The hyperfine ground state of a colour centre with 4 nuclei

A spin 1, S₁, has H = Σ A S₁·I (model values, MHz) with 1 × ¹⁵N (I = 1/2, A = 40), 1 × ¹³C (I = 1/2, A = 4) and 2 × ¹³C (I = 1/2, A = 2). Bound the lowest energy E₀.

Bounds are rounded outwards (lower ones down, upper ones up), term by term in the sums for δ. Errors come from the printed bounds.

E₀ is at least the sum of the minima of H's parts, and for spins a ≤ b a dot product lies between −a(b+1) and ab. Nucleus by nucleus, E₀ ≥ −40×(1/2)×(1 + 1) − 4×(1/2)×(1 + 1) − 2×2×(1/2)×(1 + 1) = −48.

Call the groups' total spins S₂ to S₄. A star of bonds has no sign problem, so by Perron–Frobenius the ground state has each at its largest size, K = 1/2 for S₂, 1/2 for S₃ and 2×1/2 = 1 for S₄. Lieb–Mattis gives its total spin, S = |1/2 + 1/2 + 1 − 1| = 1. The collinear state gives E₀ ≤ −1×(40×1/2 + 4×1/2 + 2×1) = −24, and group by group E₀ ≥ −40×(1/2)×(1 + 1) − 4×(1/2)×(1 + 1) − 2×1×(1 + 1) = −48.

Slice the couplings into nested layers, each with one coupling to a sum of spins S(…):
  36 S₁·S₂ ≥ −36×(1/2)×(1 + 1) = −36
  2 S₁·S(2,3) ≥ −2×1×(1 + 1) = −4
  2 S₁·S(2,3,4) ≥ −2×1×(2 + 1) = −6
So E₀ ≥ −46.

Split S₁ into 2 spins 1/2, and minimize each alone. For spin 1/2 and A > 0 the ground state has every group up and the central spin down, mixed with single flip-flops. Its energy is −ΣAK/2 − δ, where the secular equation reads δ = Σ A²K/(2ΣAK + 2δ − A). Here 2ΣAK = 48 and A²K = 40²×1/2 = 800, 4²×1/2 = 8, 2²×1 = 4. The right side falls with δ, so upper and lower bounds alternate, starting from half the largest A:
  δ ≤ 20 gives δ ≥ 800/48 + 8/84 + 4/86 ≥ 16.66 + 0.09 + 0.04 = 16.79
  δ ≥ 16.79 gives δ ≤ 800/41.58 + 8/77.58 + 4/79.58 ≤ 19.25 + 0.11 + 0.06 = 19.42
  δ ≤ 19.42 gives δ ≥ 800/46.84 + 8/82.84 + 4/84.84 ≥ 17.079 + 0.096 + 0.047 = 17.222
  δ ≥ 17.222 gives δ ≤ 800/42.444 + 8/78.444 + 4/80.444 ≤ 18.849 + 0.102 + 0.05 = 19.001
So E₀ ≥ −2×(48/4 + 19.001) = −62.002. That does not improve on the layers.

From above, couple spins of sizes a and b to c (a ⊗ b → c), step by step. In a coupled state Sᵢ acts as gᵢS(X) (projection theorem), with g = 1 at first. Joining X to Y adds the energy G times the product S(X)·S(Y), where G = Σ A gᵢgⱼ over the bonds between them:
  Align S(3,4) to 3/2: g = 1/3 for spin 1/2 and 2/3 for spin 1.
  S₁ with S₂, 1 ⊗ 1/2 → 1/2: product (0.75 − 2 − 0.75)/2 = −1, G = 40, energy −40; g scales by (2 − 1)/0.75 = 4/3 and −1/3.
  S(1,2) with S(3,4), 1/2 ⊗ 3/2 → 1: product (2 − 0.75 − 3.75)/2 = −1.25, G = 4×(1/3)×(4/3) + 2×(2/3)×(4/3) = 32/9, energy −40/9.
So E₀ ≤ −40 − 40/9 = −400/9, with S = 1.

Diagonalizing 8 states certifies −44.804 ≤ E₀ ≤ −44.803 MHz. Measured from the upper end, and relative to the 20.803 that it gains below the collinear state, the errors are 15% for nuclei, 15% for groups, 5.8% for layers, 83% for δ and 1.7% for the coupled state. At total Sᶻ = 1, ⟨Sᶻ⟩ ≈ −0.302 for S₁, 0.092 for S₂, 0.280 for S₃ and 0.930 for S₄.